Eight strictly correlated electrons in a harmonic dot

In the continuous plane, eight electrons have the angle-averaged density ρ of oscillator orbitals of unit length. By radial nodes and angular momentum, the occupations are 1 in (0, 0), 2 in (0, 1), 2 in (0, 2), 1 in (1, 0) and 2 in (0, 3). Pairs at distance d repel with w = 1/d. V is the least mean repulsion of any plan, a joint distribution of the 8 positions with density ρ.

Bounds on V and on integrals are rounded outwards (lower ones down, upper ones up), and percentages come from the printed numbers unless stated otherwise. The tangent's constant term is rounded down.

For a closed-form bound, project each position stereographically to a unit vector X in three dimensions, with r = 1.4 on the equator. Then 1/d = cc′/|X − X′| for c² = 2.8/(1.96 + r²). By its tangent in |X − X′|² near 1.5², 1/|X − X′| is at least 0.7037 + 0.2963 X·X′. The pair sums are squares of Σc and ΣcX less self-terms, and a mean square is at least the squared mean. With ∫ρc ≥ 6.568, ∫ρc² ≤ 5.618 and |∫ρcX| ≥ 0.42, this gives V ≥ ½[0.7037(6.568² − 5.618) + 0.2963(0.42² − 5.618)] ≥ 12.3.

Upper bounds. The mean number N(r) within r is 1, 2, … at r = 0.774, 1.11, 1.35, 1.55, 1.75, 1.97, 2.25. Cut ρ into 1600 thin annuli of equal weight, deal them into 200 equally likely configurations, optimize each one's angles and rotate it at random. Placing electrons at N(r) = t, 1 + t, 2 + t, … for 0 < t < 1 gives V ≤ 13.5997, the zigzag t, 2 − t, 2 + t, 4 − t, 4 + t, … gives 13.5476, and annealing the deal gives 13.5307 (4 s).

Lower bounds. Suppose w ≥ g = u(r) + u(r′) + Σ_{l≤L} K_l(r, r′) cos lθ at all radii and mutual angles θ, where each kernel K_l is positive semidefinite. Summed over all pairs and self-pairs, its term is a sum of squared multipole moments, which average at least those of ρ (zero for l > 0). So V ≥ 7∫ρu + ½∬ρρK₀ − ½Σ∫ρK_l(r, r). A semidefinite program finds g in 18 radial splines, and interval arithmetic checks it everywhere, lowering it slightly where needed. Gaps to the best plan are relative to its repulsion:
L | unknowns | V ≥ | gap | time | g at r = r′ = 1.6
0 | 171 | 9.8741 | 27% | 5 s | 0.312
1 | 342 | 12.3999 | 8.4% | 6 s | 0.439 + 0.176 cos θ
2 | 513 | 13.2109 | 2.4% | 7 s | 0.509 + 0.274 cos θ + 0.077 cos 2θ
3 | 684 | 13.4634 | 0.50% | 8 s | 0.553 + 0.340 cos θ + 0.127 cos 2θ + 0.036 cos 3θ
4 | 855 | 13.5201 | 0.078% | 10 s | 0.579 + 0.381 cos θ + 0.159 cos 2θ + 0.059 cos 3θ + 0.014 cos 4θ
6 | 1197 | 13.5213 | 0.069% | 17 s | 0.581 + 0.384 cos θ + 0.161 cos 2θ + 0.060 cos 3θ + 0.015 cos 4θ + 0.001 cos 5θ
Terms of g under 0.0005 in size are left out.

So 13.5213 ≤ V ≤ 13.5307. What follows is uncertified. In the best plan, multipole fluctuations account for 6% of the unrounded gap (l = 0), 14% (l = 1), 8% (l = 2), 4% (l = 3), 3% (l = 4), 3% (l = 5) and 2% (l = 6). The rest is any other l, w − g on the plan's pairs, and discretization.

The bound's derivative approximates the Kantorovich potential v = δV/δρ; a trap −v would balance the repulsion. The last three columns are averages over the best plan, for an electron at r and for the count within r:
r | N(r) | ρ | v − v(2.7) | r² × outward force | distance to nearest neighbour | count's variance
0.32 | 0.20 | 0.58 | 2.31 | 0.03 | 1.4 | 0.16
0.58 | 0.59 | 0.51 | 2.21 | 0.16 | 1.4 | 0.24
0.91 | 1.35 | 0.50 | 2.00 | 0.67 | 1.4 | 0.23
1.1 | 1.96 | 0.52 | 1.82 | 1.26 | 1.4 | 0.19
1.3 | 2.77 | 0.55 | 1.60 | 2.00 | 1.4 | 1.00
1.5 | 3.73 | 0.53 | 1.36 | 2.87 | 1.4 | 0.21
1.6 | 4.24 | 0.51 | 1.23 | 3.32 | 1.4 | 0.40
1.8 | 5.25 | 0.43 | 0.972 | 4.12 | 1.4 | 1.51
1.9 | 5.72 | 0.38 | 0.847 | 4.48 | 1.5 | 1.50
2.1 | 6.52 | 0.27 | 0.607 | 5.03 | 1.6 | 0.36
2.4 | 7.35 | 0.13 | 0.282 | 5.69 | 1.7 | 0.23
2.7 | 7.77 | 0.052 | 0 | 6.48 | 1.8 | 0.18

How closely the rounded series for g follow w at r = r′ = 1.6 (rounded and not yet lowered, they can slightly exceed it):
θ | w | L = 1 | L = 2 | L = 4 | L = 6
15° | 2.394 | 0.609 | 0.840 | 1.133 | 1.142
30° | 1.207 | 0.591 | 0.785 | 0.981 | 0.986
45° | 0.817 | 0.563 | 0.703 | 0.793 | 0.794
60° | 0.625 | 0.527 | 0.608 | 0.624 | 0.626
75° | 0.513 | 0.485 | 0.513 | 0.505 | 0.507
90° | 0.442 | 0.439 | 0.432 | 0.434 | 0.435
105° | 0.394 | 0.393 | 0.371 | 0.391 | 0.391
120° | 0.361 | 0.351 | 0.334 | 0.361 | 0.361
150° | 0.324 | 0.287 | 0.310 | 0.322 | 0.322
180° | 0.312 | 0.263 | 0.312 | 0.312 | 0.312

Each program's dual is a relaxed pair distribution. In any plan 8 + 2⟨Σ_{i<j} cos lθ⟩ is a mean square, but these distributions need to keep it nonnegative only for l ≤ L:
l | L = 1 | L = 2 | L = 4 | L = 6 | plan
1 | 0.3 | 0.2 | 0.04 | 0.04 | 0.03
2 | −42 | 1.4 | 1.8 | 1.8 | 2.0
3 | 29 | −33 | 1.0 | 1.0 | 0.4
4 | 44 | 36 | 0.8 | 1.0 | 1.8
5 | −19 | 11 | −1.6 | 1.4 | 0.5
6 | −14 | 31 | 27 | 24 | 25

Some of the plan's configurations, as radii and angles from the outermost, with their repulsion before rounding:
2.8 at 0°, 1.7 at 167°, 1.6 at 282°, 1.6 at 109°, 1.5 at 225°, 1.4 at 51°, 1.1 at 340°, 0.23 at 166°: repulsion 13.7
2.6 at 0°, 1.9 at 166°, 1.7 at 280°, 1.7 at 106°, 1.5 at 225°, 1.3 at 49°, 1.0 at 334°, 0.40 at 155°: repulsion 13.7
2.4 at 0°, 2.2 at 80°, 1.9 at 254°, 1.9 at 186°, 1.3 at 313°, 1.2 at 128°, 0.97 at 38°, 0.53 at 221°: repulsion 13.4
2.4 at 0°, 2.3 at 84°, 1.9 at 258°, 1.9 at 185°, 1.2 at 316°, 1.2 at 128°, 1.0 at 41°, 0.64 at 223°: repulsion 13.3
2.2 at 0°, 2.1 at 108°, 2.0 at 287°, 2.0 at 181°, 1.3 at 54°, 1.2 at 234°, 0.77 at 328°, 0.73 at 140°: repulsion 13.5